Frustrating spins 1/2 on a polyhedron of 10 triangles and 3 quadrilaterals

All 10 sites have spin s = 1/2. H = Σ J Sᵢ·Sⱼ over 21 bonds:
J = 1 on 1–2, 1–5, 1–10, 2–3, 2–9, 3–4, 3–5, 5–6, 6–7, 6–10, 8–9, 9–10
J = x on 2–4, 2–8, 4–5, 4–7, 4–8, 5–7, 7–8, 7–10, 8–10
As x rises from 0, bound the first point x* at which the ground state's total spin changes.

Bounds are rounded outwards (lower ones down, upper ones up), and the intercepts and slopes of the states' lines are rounded up. Percentages come from the printed bounds.

Write H = A + xB. For x ≤ 0, Lieb–Mattis applies to the sublattices {1,3,6,9} and {2,4,5,7,8,10}, of spins 4×1/2 = 2 and 6×1/2 = 3, so S = 1. Let E be the lowest energy with S = 1, and F that of the other 5 sectors. Certified diagonalization (<0.1 s) gives, at x = 0:
S | multiplets | energy ≥ | slope ⟨B⟩ ≤
0 | 42 | −4.331 | −0.179
1 | 90 | −4.720 | 1.758
2 | 75 | −3.658 | 1.726
3 | 35 | −2.126 | 1.692
4 | 9 | 0.145 | 1.919
The one sector left out has energy ≥ 2.999.

Split B into solvable pieces, with S(…) summing spins:
  0.5 S(2,4,8)² ≥ 0.5×(1/2)×(3/2) = 0.375; likewise S(4,5,7)² and S(7,8,10)²
Subtract the squares' s(s+1) terms, 4.5×0.75 = 3.375. So B ≥ 3×0.375 − 3.375 = −2.25. By Weyl, F ≥ −4.331 − 2.25x while E's state at x = 0 gives E ≤ −4.719 + 1.758x, so x* ≥ 0.388/4.008 ≥ 0.0968.

E and F are concave, so they lie above their chords and below their states' lines ⟨A⟩ + x⟨B⟩. The spin holds while one of E's lines is under F's chords, and has changed once one of F's lines is under E's chords. A coarse scan first finds the spin changed at x = 0.5, so start there.
x = 0.5: E ≥ −4.152 with line −3.672 − 0.958x, and F ≥ −4.5 (S = 0) with line −4.26 − 0.478x.
  −4.719 + 1.758x minus F's chord is −0.388 at 0 and 0.66 at 0.5, so x* ≥ 0.5×0.388/1.048 ≥ 0.185.
  −4.26 − 0.478x minus E's chord is 0.46 at 0 and −0.347 at 0.5, so x* ≤ 0.5×0.46/0.807 ≤ 0.286.
x = 0.25: E ≥ −4.31 with line −4.685 + 1.504x, and F ≥ −4.398 (S = 0) with line −4.311 − 0.342x.
  −4.685 + 1.504x minus F's chord is −0.354 at 0 and 0.089 at 0.25, so x* ≥ 0.25×0.354/0.443 ≥ 0.1997.
  −4.311 − 0.342x minus E's chord is 0.409 at 0 and −0.0865 at 0.25, so x* ≤ 0.25×0.409/0.4955 ≤ 0.2064.
x = 0.205: E ≥ −4.3785 with line −4.6981 + 1.5596x, and F ≥ −4.3823 (S = 0) with line −4.3174 − 0.316x.
  −4.6981 + 1.5596x minus F's chord is −0.3671 at 0 and 0.003918 at 0.205, so x* ≥ 0.205×0.3671/0.371018 ≥ 0.2028.
  −4.3174 − 0.316x minus E's chord is 0.4026 at 0 and −0.00368 at 0.205, so x* ≤ 0.205×0.4026/0.40628 ≤ 0.2032.

So 0.2028 ≤ x* ≤ 0.2032. The width is 0.20% of the lower end, and Weyl's bound reached 48% of that end. To first order in x, S = 0 would cross at (−4.331 + 4.72)/(1.758 + 0.179) ≈ 0.201. Classical spins start to cant near 0.130. Further diagonalization finds a ground state with S = 0 at x = 0.204 and 0.5; S = 1 at x = 1, 1.5, 2, 3, 5 and 10.